A moment hierarchy for spins 1 on a polyhedron of 8 triangles and 10 quadrilaterals

All 16 sites have spin s = 1. H = Σ J Sᵢ·Sⱼ over 32 bonds:
J = 1 on the path 1–2–…–16, 1–4, 1–6, 2–7, 3–7, 3–10, 3–12, 3–13, 4–13, 5–16, 6–15, 7–10, 7–15, 8–15, 9–14, 11–14, 13–15, 13–16
It has 4.3×10⁷ states and 8 site symmetries. Enclose its ground-state energy E₀.

Bounds are rounded outwards (lower ones down, upper ones up). Gaps and percentages come from the printed bounds.

Luttinger–Tisza. As a matrix, J + diag(μ) ⪰ 0 for μ = 3 on {1,2,5,8,9,11,12,16}, 2 on {3,7,13,15} and 4 on {4,6,10,14}. Then H + ½Σ μSᵢ² is a sum of squares, and E₀ ≥ −½Σ μ s(s+1) = −½(8×3×2 + 4×2×2 + 4×4×2) ≥ −48.000. With s² instead, unentangled states have ⟨H⟩ ≥ −24.000.

Or split H into solvable pieces and their symmetry images, and add up the minima. S(A) sums the spins on the sites A:
  0.5 S₃·S(2,4,10,12) ≥ −0.5×1×(4 + 1) = −2.5; likewise S₇·S(2,6,8,10), S₁₃·S(4,12,14,16) and S₁₅·S(6,8,14,16)
  S₁·S(2,4,6) ≥ −1×(3 + 1) = −4; likewise S₅·S(4,6,16), S₉·S(8,10,14) and S₁₁·S(10,12,14)
  0.25 S(2,3,7)² ≥ 0; likewise S(3,12,13)², S(7,8,15)² and S(13,15,16)²
  0.25 S(3,4,13)² ≥ 0; likewise S(3,7,10)², S(6,7,15)² and S(13,14,15)²
Pairs in several pieces get their full J: 2×0.5 = 1 on 2–3, 3–4, 3–7 (and pairs equivalent by symmetry). Subtract the squares' s(s+1) terms, 6×2 = 12. So E₀ ≥ −4×2.5 − 4×4 − 12 = −38. Luttinger–Tisza's optimum would make S₁·S(2,4,6) ≈ −6.0, below its minimum.

Singlets on 1–4, 2–3, 5–16, 6–15, 7–8, 9–14, 10–11, 12–13 give E₀ ≤ −8×2 = −16.

Matrix-product states of spin 0 keeping 10, 30, 100 and 300 multiplets (6 s) certify E₀ ≤ −30.316, −30.647, −30.677 and −30.677. From below, minimize ⟨H⟩ over moments that obey ⟨O†O⟩ ≥ 0 for O in a growing span of operators, and two commutator conditions that any ground state meets. Quadratics are Sᵢ·Sⱼ, Sᵢ×Sⱼ and the symmetric traceless tensors SᵢᵃSⱼᵇ (also with i = j). Gaps are relative to the best trial energy, −30.677:
  the identity and the 16 spins, which is Luttinger–Tisza with the best μ (23 moments, <0.1 s): E₀ ≥ −48.000, gap 56%
  + quadratics on the 32 bonds (280 moments, 0.1 s): E₀ ≥ −31.530, gap 2.8%
  + quadratics on 90 pairs within distance 2 (896 moments, 1 s): E₀ ≥ −31.081, gap 1.3%
  + quadratics on all 120 pairs (1031 moments, 2 s): E₀ ≥ −31.044, gap 1.2%
  + ⟨[H, Sᵢ·Sⱼ×Sₖ]⟩ = 0 (1031 moments, 2 s): E₀ ≥ −31.030, gap 1.2%
  + ⟨[O†, [H, O]]⟩ ≥ 0 (1031 moments, 8 s): E₀ ≥ −30.941, gap 0.86%
So −1.9339 ≤ E₀/16 ≤ −1.9173. Entanglement gains at least −24 + 30.677 = 6.677, and the enclosure's width, 0.264, is 4.0% of that.

The quadratics gain 16.956 in reaching −31.044. That bound falls to −32.322 (8% of the gain lost) without Sᵢ·Sⱼ, falls to −37.337 (37% of the gain lost) without Sᵢ×Sⱼ and barely changes without the tensors.

Uncertified mean ⟨Sᵢ·Sⱼ⟩ in the last relaxation (trial state in brackets), for 54 of the 120 pairs:
  distance 1: −1.315 (−1.304) on 4 pairs like 1–2, −1.216 (−1.208) on 8 pairs like 1–4, −1.225 (−1.231) on 8 pairs like 2–3, −1.135 (−1.147) on 8 pairs like 3–4, 0.733 (0.806) on 4 pairs like 3–7
  distance 2: 0.876 (0.891) on 8 pairs like 1–3, 0.909 (0.913) on 2 pairs like 1–5
  distance 3: −0.800 (−0.829) on 8 pairs like 1–8
  distance 4: 0.770 (0.794) on 4 pairs like 1–9
The pieces' gap of 24% arises as the trial state's unrounded correlations give 0.5 S₃·S(2,4,10,12) ≈ −2.38 against −2.5, S₁·S(2,4,6) ≈ −3.72 against −4, 0.25 S(2,3,7)² ≈ 0.67 against 0 and 0.25 S(3,4,13)² ≈ 0.76 against 0.

With ⟨H⟩ at most the trial energy, quadratics and commutators certify that in any ground state ⟨Sᵢ·Sⱼ⟩, averaged over the 4 pairs like 3–7, is in [0.271, 0.862], out of [−2, 1]. Likewise S(S+1) ≤ 1.5, so the total spin is 0.